Which occupied and virtual blocks of T1 and T2 matter: 8 electrons in 7 orbitals of malonaldehyde enol with its C4–O5 bond stretched to 3.15 Å

Malonaldehyde enol (C₃H₄O₂, SMILES O=C/C=C\O, with its heavy atoms numbered from the left), with its C4–O5 bond stretched from 1.33 to 3.15 Å. Bond lengths in Å: C3–C4 1.34. We keep 8 electrons in 7 localized RHF/6-31G orbitals, and freeze the other 30. Filled in the mean field: 1 = σ(C4–O5), 2 = σ(C3–C4), 3 = p(O5), 4 = π(C3–C4). Empty: 5 = π*(C3–C4), 6 = σ*(C4–O5), 7 = σ*(C3–C4).

H = Σ h_pq E_pq + ½ Σ (pq|rs)(E_pq E_rs − δ_qr E_ps), where E_pq = a_p†a_q + b_p†b_q, and a and b annihilate up and down electrons. Our bounds are for this finite model, defined by these rounded integrals, with h_pq = h_qp, (pq|rs) = (qp|rs) = (rs|pq) and all others zero. Repulsion integrals under 8 were replaced by their mean field. All energies are in millihartree.
h11 = −2710, h22 = −3497, h33 = −2777, h44 = −2621, h55 = −2402, h66 = −2734, h77 = −2213, h12 = 26, h16 = 25, h17 = 27, h26 = −2, h27 = 110, h34 = −2, h45 = 142, h67 = 129
(11|11) = 445, (11|22) = 264, (11|33) = 487, (11|44) = 232, (11|55) = 245, (11|66) = 404, (11|77) = 261, (22|22) = 748, (22|33) = 149, (22|44) = 506, (22|55) = 515, (22|66) = 404, (22|77) = 675, (33|33) = 776, (33|44) = 143, (33|55) = 146, (33|66) = 360, (33|77) = 151, (44|44) = 444, (44|55) = 460, (44|66) = 331, (44|77) = 491, (55|55) = 498, (55|66) = 360, (55|77) = 521, (66|66) = 469, (66|77) = 397, (77|77) = 661
(12|12) = 15, (13|13) = 23, (15|15) = 8, (16|16) = 197, (17|17) = 14, (24|24) = 62, (25|25) = 27, (26|26) = 28, (27|27) = 145, (36|36) = 14, (45|45) = 140, (46|46) = 10, (47|47) = 27, (56|56) = 15, (57|57) = 42, (67|67) = 29
(11|12) = 12, (11|16) = −91, (11|17) = 17, (11|26) = 14, (11|27) = −38, (11|45) = −48, (11|67) = −18, (22|12) = −22, (22|16) = 149, (22|17) = −41, (22|26) = −23, (22|27) = −9, (22|45) = −8, (22|67) = 17, (33|16) = −227, (33|17) = 35, (33|26) = 8, (33|27) = −12, (33|45) = −19, (33|67) = −28, (44|12) = −10, (44|16) = 112, (44|17) = −26, (44|26) = −10, (44|45) = 8, (44|67) = 14, (55|12) = −8, (55|16) = 126, (55|17) = −26, (55|67) = 17, (66|12) = 12, (66|16) = 42, (66|26) = 10, (66|27) = −77, (66|45) = −83, (77|12) = −18, (77|16) = 142, (77|17) = −39, (77|26) = −16, (77|27) = 10, (77|45) = 9, (77|67) = 17
(12|26) = 18, (12|27) = −19, (12|45) = −15, (12|67) = −15, (13|36) = −17, (14|56) = −8, (15|24) = −10, (15|46) = −8, (15|56) = 10, (15|57) = −8, (16|17) = −26, (16|27) = −41, (16|45) = −42, (16|67) = 18, (17|26) = −10, (17|27) = −9, (17|45) = −10, (17|67) = 11, (24|57) = 47, (25|47) = 26, (26|67) = −24, (27|45) = 108, (45|67) = −8, (46|56) = −11

We want the energy E of the lowest singlet to within 3, using only some blocks of the three-index conditions. A block takes each factor from one class of the mean field's orbitals: occupied (o), {1,2,3,4}; virtual (v), {5,6,7}. The variational 2-RDM (two-electron reduced density matrix) lower bound, or bootstrap, is a semidefinite program. Its unknowns are the one- and two-body moments (expectation values), and it minimizes ⟨H⟩ under conditions that the true state meets. The moments that it finds, the minimizer, need not be those of any state. They can be taken real, and averaged over spin rotations and the changes of orbitals' signs that leave H unchanged. We start with the sum rules ⟨N⟩ = 8, ⟨E_pq N⟩ = 8⟨E_pq⟩ and ⟨S²⟩ = 0, and with ⟨O†O⟩ ≥ 0 for every O that removes two electrons (the P condition), adds two (Q) or moves one (G). At each step we try further conditions, shortlist them, and from that list keep the cheapest that meets the target, or else the cheapest that gains at least three quarters as much as the best. A new block can be a matrix of its own, or share one with other blocks, which adds the entries between them. If it joins the last matrix that we kept, we count only the rise in cost.

For orbital 1, say, α1 = a1†a1, β1 = b1†b1, α1′ = 1 − α1, n1 = E11, m1 = 2 − n1, S1 is its spin, and z1 and d1 project on zero and double occupation. A configuration lists the number of electrons in each orbital. The upper bound comes from a truncated configuration-interaction (CI) trial state, here multireference CISD (up to two electrons moved from 2222000, 0222020 or 1222010), at −14034.77. Its main configurations, with their weights rounded down, are 2222000 71.6%, 0222020 18.8%, 1222010 3.6%, 2220200 2.2%, 0222011 0.83%, 1221110 0.77%. We build several such states with the help of full CI, which is affordable here, and pick one with a small error. Full CI also guides the search, by showing how much is left to gain. Numbers are computed in floating point unless they are called proved. Proved bounds are rounded outwards. Unproved energies and gains can be off by 1 in their last digit, as we round them so that they add up. Working uses the printed numbers, an expectation value given without working uses the unrounded moments, and a 0 may be a small number rounded.

Step 1. P, Q and G give −14043.79, which leaves a gap of 9.02. We show a few of the moments, rounded, in units of 10⁻⁴. We mostly pick ones that differ a lot from the trial state's, or that a test below depends on.
moment | meaning | trial state | minimizer
m4 | holes in π(C3–C4) | 744 | 940
n5 | electrons in π*(C3–C4) | 742 | 931
z1 | σ(C4–O5) empty | 2045 | 2092
m2n6 | holes in σ(C3–C4) times electrons in σ*(C4–O5) | 83 | 211
m2n7 | holes in σ(C3–C4) times electrons in σ*(C3–C4) | 196 | 286
E54² | a pair from π(C3–C4) to π*(C3–C4) | −3284 | −3665
E41E65 | electrons from σ(C4–O5) to π(C3–C4) and from π*(C3–C4) to σ*(C4–O5) | 1002 | 1481
Against the trial state, the minimizer changes the terms of H that move no electrons by +14.2. Among the others, it saves most on moving a pair from π(C3–C4) to π*(C3–C4) (−5.3), then two electrons from σ(C3–C4) and π(C3–C4) to π*(C3–C4) and σ*(C3–C4) (−5.2), then a pair from σ(C3–C4) to σ*(C3–C4) (−3.1).

To find the numbered tests, we scan thousands of simple three-index inequalities at the minimizer, and pick a few that it breaks, favouring short ones with a large estimated gain.

Erdahl's T2 condition is ⟨O†O + OO†⟩ ≥ 0 for any sum O of products of a creator followed by two annihilators. The three-body terms cancel.
(1) This tests the amplitude for moving two electrons from σ(C4–O5) and π*(C3–C4) to π(C3–C4) and σ*(C4–O5) with the T2 operators u = b1†a1a6, v = b4†a1a5 and w = b5†a1a4, writing (u,v) for ⟨u†v + vu†⟩.
(u,u) = ⟨α1β1′α6 + α1′β1α6′⟩ = ⟨½ m1 − z1 + ⅔ S1·S6⟩ = ½(4635) − 2092 + ⅔(−286) ≈ 35
(v,v) = ⟨α1β4′α5 + α1′β4α5′⟩ = ⟨½ m1 − ¼ m1m4 − ¼ m1n5 + ¼ m4n5 + ⅓ S1·S4 + ⅓ S1·S5 + ⅓ S4·S5⟩ = ½(4635) − ¼(541) − ¼(577) + ¼(1687) + ⅓(−51) + ⅓(−12) + ⅓(−28) ≈ 2429
(w,w) = ⟨α1α4β5′ + α1′α4′β5⟩ = ⟨1 − ½ m1 − ½ m4 − ½ n5 + ¼ m1m4 + ¼ m1n5 + ¼ m4n5 + ⅓ S1·S4 + ⅓ S1·S5 + ⅓ S4·S5⟩ = 10000 − ½(4635) − ½(940) − ½(931) + ¼(541) + ¼(577) + ¼(1687) + ⅓(−51) + ⅓(−12) + ⅓(−28) ≈ 7418
(u,v) = ⟨−a6†b4†b1a5⟩ = ⟨−⅓ E41E65 − ⅙ E61E45⟩ = −⅓(1481) − ⅙(−390) ≈ −429
(u,w) = ⟨−a6†b5†b1a4⟩ = ⟨−⅓ E51E64 − ⅙ E61E54⟩ = −⅓(1603) − ⅙(636) ≈ −640
(v,w) = ⟨−a5†b5†b4a4⟩ = ⟨−½ E54²⟩ = −½(−3665) = 1832.5
For O = 17u + 2v + w, (O,O) = 289(35) + 4(2429) + 7418 + 68(−429) + 34(−640) + 4(1832.5) = −16353, which is impossible. The trial state gives 5778.

T1 is like T2, but for products of three annihilators.
(2) This tests the amplitude for moving an electron from σ*(C4–O5) to σ*(C3–C4) with the T1 operators u = a2b6a7, v = a2a6b6 and w = a1a7b7.
(u,u) = ⟨α2β6α7 + α2′β6′α7′⟩ = ⟨½ m2 − ¼ m2n6 − ¼ m2n7 + ¼ n6n7 − ⅓ S2·S6 + ⅓ S2·S7 − ⅓ S6·S7⟩ = ½(193) − ¼(211) − ¼(286) + ¼(250) − ⅓(20) + ⅓(−47) − ⅓(−65) ≈ 34
(v,v) = ⟨α2α6β6 + α2′α6′β6′⟩ = ⟨½ m2 + d6 − ½ m2n6⟩ = ½(193) + 2011 − ½(211) = 2002
(w,w) = ⟨α1α7β7 + α1′α7′β7′⟩ = ⟨½ m1 + d7 − ½ m1n7⟩ = ½(4635) + 48 − ½(333) = 2199
(u,v) = ⟨a7†a6α2′ − a7†a6β6⟩ = ⟨−½ n6E76 + ⅙ E76m2 + ⅙ E72E26⟩ = −½(−624) + ⅙(−25) + ⅙(−8) = 306.5
(u,w) = ⟨−a1†b7†b6a2⟩ = ⟨−⅓ E12E76 − ⅙ E72E16⟩ = −⅓(570) − ⅙(−218) ≈ −154
(v,w) = 0
For O = 13u − 2v + w, (O,O) = 169(34) + 4(2002) + 2199 − 52(306.5) + 26(−154) − 4(0) = −3989, which is impossible. The trial state gives 2671.

A condition's cost is its number of Lagrange multipliers: one for an equation or inequality, and r(r + 1)/2 for each spin block with r rows, which makes 3724 for P, Q and G. Its least eigenvalue is that of its matrix at the current minimizer, in the moments' units, with a row for each distinct product of operators. Its gain is the rise in the bound when we add it and solve again.
condition | cost | least eigenvalue | gain
T1 on ooo | 220 | 7246 | 0.00
T1 on oov | 1347 | −76 | 1.46
T1 on ovv | 744 | −78 | 1.51
T1 on vvv | 37 | 7260 | 0.00
T2 on o†oo | 2380 | −6.0 | 0.01
T2 on o†ov | 5832 | −71 | 1.67
T2 on o†vv | 744 | 7198 | 0.00
T2 on v†oo | 1347 | 7180 | 0.00
T2 on v†ov | 3294 | −71 | 1.56
T2 on v†vv | 423 | −9.2 | 0.04
We keep T1 on ovv, and the gap falls to 7.51.

Step 2.
moment | meaning | trial state | minimizer
m4 | holes in π(C3–C4) | 744 | 939
n5 | electrons in π*(C3–C4) | 742 | 905
m2n7 | holes in σ(C3–C4) times electrons in σ*(C3–C4) | 196 | 274
m4n7 | holes in π(C3–C4) times electrons in σ*(C3–C4) | 88 | 162
E72E54 | electrons from σ(C3–C4) to σ*(C3–C4) and from π(C3–C4) to π*(C3–C4) | −1499 | −1663

(3) This tests the amplitude for moving an electron from σ*(C4–O5) to σ*(C3–C4) with the T1 operators u = a2a4a7, v = a2a4a6 and w = a4a6a7.
(u,u) = ⟨α2α4α7 + α2′α4′α7′⟩ = ⟨½ n7 + ¼ m2m4 − ¼ m2n7 − ¼ m4n7 + ⅓ S2·S4 + ⅓ S2·S7 + ⅓ S4·S7⟩ = 38
(v,v) = ⟨α2α4α6 + α2′α4′α6′⟩ = ⟨½ n6 + ¼ m2m4 − ¼ m2n6 − ¼ m4n6 + ⅓ S2·S4 + ⅓ S2·S6 + ⅓ S4·S6⟩ = 2150
(w,w) = ⟨α4α6α7 + α4′α6′α7′⟩ = ⟨½ m4 − ¼ m4n6 − ¼ m4n7 + ¼ n6n7 + ⅓ S4·S6 + ⅓ S4·S7 + ⅓ S6·S7⟩ = 355
(u,v) = ⟨a7†a6 − a7†a6α2′ − a7†a6α4′⟩ = ⟨½ E76 − ⅙ E76m2 − ⅙ E76m4 − ⅙ E72E26 − ⅙ E74E46⟩ = −319
(u,w) = ⟨a6†a2α4′ − a6†a2α7⟩ = ⟨⅙ E62m4 − ⅙ E62n7 + ⅙ E64E42 + ⅙ E72E67⟩ = −42
(v,w) = ⟨−a7†a2α4′ + a7†a2α6⟩ = ⟨−⅙ E72m4 + ⅙ E72n6 − ⅙ E74E42 − ⅙ E62E76⟩ = 28
For O = 13u + 2v + w, (O,O) = 169(38) + 4(2150) + 355 + 52(−319) + 26(−42) + 4(28) = −2191, which is impossible. The trial state gives 1026.

(4) This tests the amplitude for moving an electron from σ*(C4–O5) to σ*(C3–C4) with the T2 operators u = b5†a2a7, v = b2†a2a4 and w = b5†a2a6.
(u,u) = ⟨α2β5′α7 + α2′β5α7′⟩ = ⟨½ n7 + ¼ m2n5 − ¼ m2n7 − ¼ n5n7 + ⅓ S2·S5 + ⅓ S2·S7 + ⅓ S5·S7⟩ = 44
(v,v) = ⟨α2β2′α4 + α2′β2α4′⟩ = ⟨½ m2 − z2 + ⅔ S2·S4⟩ = 8
(w,w) = ⟨α2β5′α6 + α2′β5α6′⟩ = ⟨½ n6 + ¼ m2n5 − ¼ m2n6 − ¼ n5n6 + ⅓ S2·S5 + ⅓ S2·S6 + ⅓ S5·S6⟩ = 2174
(u,v) = ⟨−a7†b2†b5a4⟩ = ⟨−⅙ E24E75 − ⅓ E74E25⟩ = 10
(u,w) = ⟨a7†a6 − a7†a6α2′ − a7†a6β5⟩ = ⟨½ E76 − ⅙ E76m2 − ⅓ E76n5 − ⅙ E72E26 − ⅙ E56E75⟩ = −328
(v,w) = ⟨−a6†b2†b5a4⟩ = ⟨−⅙ E24E65 − ⅓ E64E25⟩ = 3
For O = 7u − 4v + w, (O,O) = 49(44) + 16(8) + 2174 − 56(10) + 14(−328) − 8(3) = −718, which is impossible. The trial state gives 383.

From here on we list a block on its own only if its least eigenvalue is negative, and among the six lowest for single blocks. We try only a few shared matrices: up to five that add a block to the last matrix that we kept and, from step 3, up to two that pair new blocks of the other type, T1 or T2. Where there are more to choose from, we compare their least eigenvalues, and favour low ones. We solve with 12 conditions, and list 6.
condition | cost | least eigenvalue | gain
T1 on oov | 1347 | −34 | 1.03
T2 on o†ov | 5832 | −29 | 0.38
T2 on v†ov | 3294 | −17 | 0.70
T1 on ovv and ooo in one matrix | 988 | −38 | 0.78
T1 on ovv and oov in one matrix | 3291 | −55 | 2.19
T1 on ovv and vvv in one matrix | 337 | −16 | 0.26
We keep T1 on ovv and oov in one matrix, and the gap falls to 5.32.

Step 3.
moment | meaning | trial state | minimizer
m4 | holes in π(C3–C4) | 744 | 884
n5 | electrons in π*(C3–C4) | 742 | 875
m4n5 | holes in π(C3–C4) times electrons in π*(C3–C4) | 1311 | 1547
E54² | a pair from π(C3–C4) to π*(C3–C4) | −3284 | −3548
E61E54 | electrons from σ(C4–O5) to σ*(C4–O5) and from π(C3–C4) to π*(C3–C4) | 497 | 856

We solve with 12 conditions, and list 5.
condition | cost | least eigenvalue | gain
T2 on o†ov | 5832 | −2.7 | 0.02
T1 on ovv, oov and ooo in one matrix | 2020 | −26 | 0.63
T1 on ovv, oov and vvv in one matrix | 739 | −25 | 0.92
T2 on o†ov and o†vv in one matrix | 10608 | −17 | 0.19
T2 on o†vv and v†ov in one matrix | 7062 | −13 | 0.11
The last addition has cut the gain of T2 on o†ov from 0.38 to 0.02. We keep T1 on ovv, oov and vvv in one matrix, and the gap falls to 4.40.

Step 4.
moment | meaning | trial state | minimizer
m4 | holes in π(C3–C4) | 744 | 867
n5 | electrons in π*(C3–C4) | 742 | 868
m1m4 | holes in σ(C4–O5) times holes in π(C3–C4) | 358 | 197
E54² | a pair from π(C3–C4) to π*(C3–C4) | −3284 | −3547
E72E54 | electrons from σ(C3–C4) to σ*(C3–C4) and from π(C3–C4) to π*(C3–C4) | −1499 | −1602
Against the trial state, the minimizer changes the terms of H that move no electrons by +8.3. Among the others, it saves most on moving a pair from π(C3–C4) to π*(C3–C4) (−3.7), then two electrons from σ(C3–C4) and π(C3–C4) to π*(C3–C4) and σ*(C3–C4) (−2.6), then two electrons from σ(C4–O5) and π(C3–C4) to π*(C3–C4) and σ*(C4–O5) (−2.1).

We solve with 10 conditions, and list 4.
condition | cost | least eigenvalue | gain
T2 on o†ov | 5832 | −3.2 | 0.04
T1 on ovv, oov, vvv and ooo in one matrix | 2184 | −13 | 0.41
T2 on o†ov and v†oo in one matrix | 12651 | −11 | 0.10
T2 on o†oo and o†vv in one matrix | 5716 | −8.5 | 0.03
We keep T1 on ovv, oov, vvv and ooo in one matrix, and the gap falls to 3.99.

In one more step we solve with 8 conditions, but the one that we would keep narrows the gap by under 1%. We stop without it.

T2′ extends T2 by letting each of its two squares add its own single annihilators, on any of the same orbitals, to O.
These four additions cost 6958, and fall short of the target. For comparison, P, Q and G would leave 3.99 with all of T1 at a cost of 6958, or 2.28 with all of T2′ at a cost of 74781.

For the conditions that we kept, the Lagrange multipliers write H as a constant plus terms with nonnegative expectation values (a sum-of-squares certificate, too long to print). Rounding them and the trial state, checking in exact arithmetic and rounding the result outwards proves −14038.77 ≤ E ≤ −14034.76.
Evaluating the certificate in the trial state shows where the remaining gap is, rounded so as to add up: 0.14 in P, 0.34 in Q, 2.41 in G and 1.10 in T1 on ovv, oov, vvv and ooo in one matrix. Full CI gives −14036.74, so 1.97 of the gap is the trial state's own error.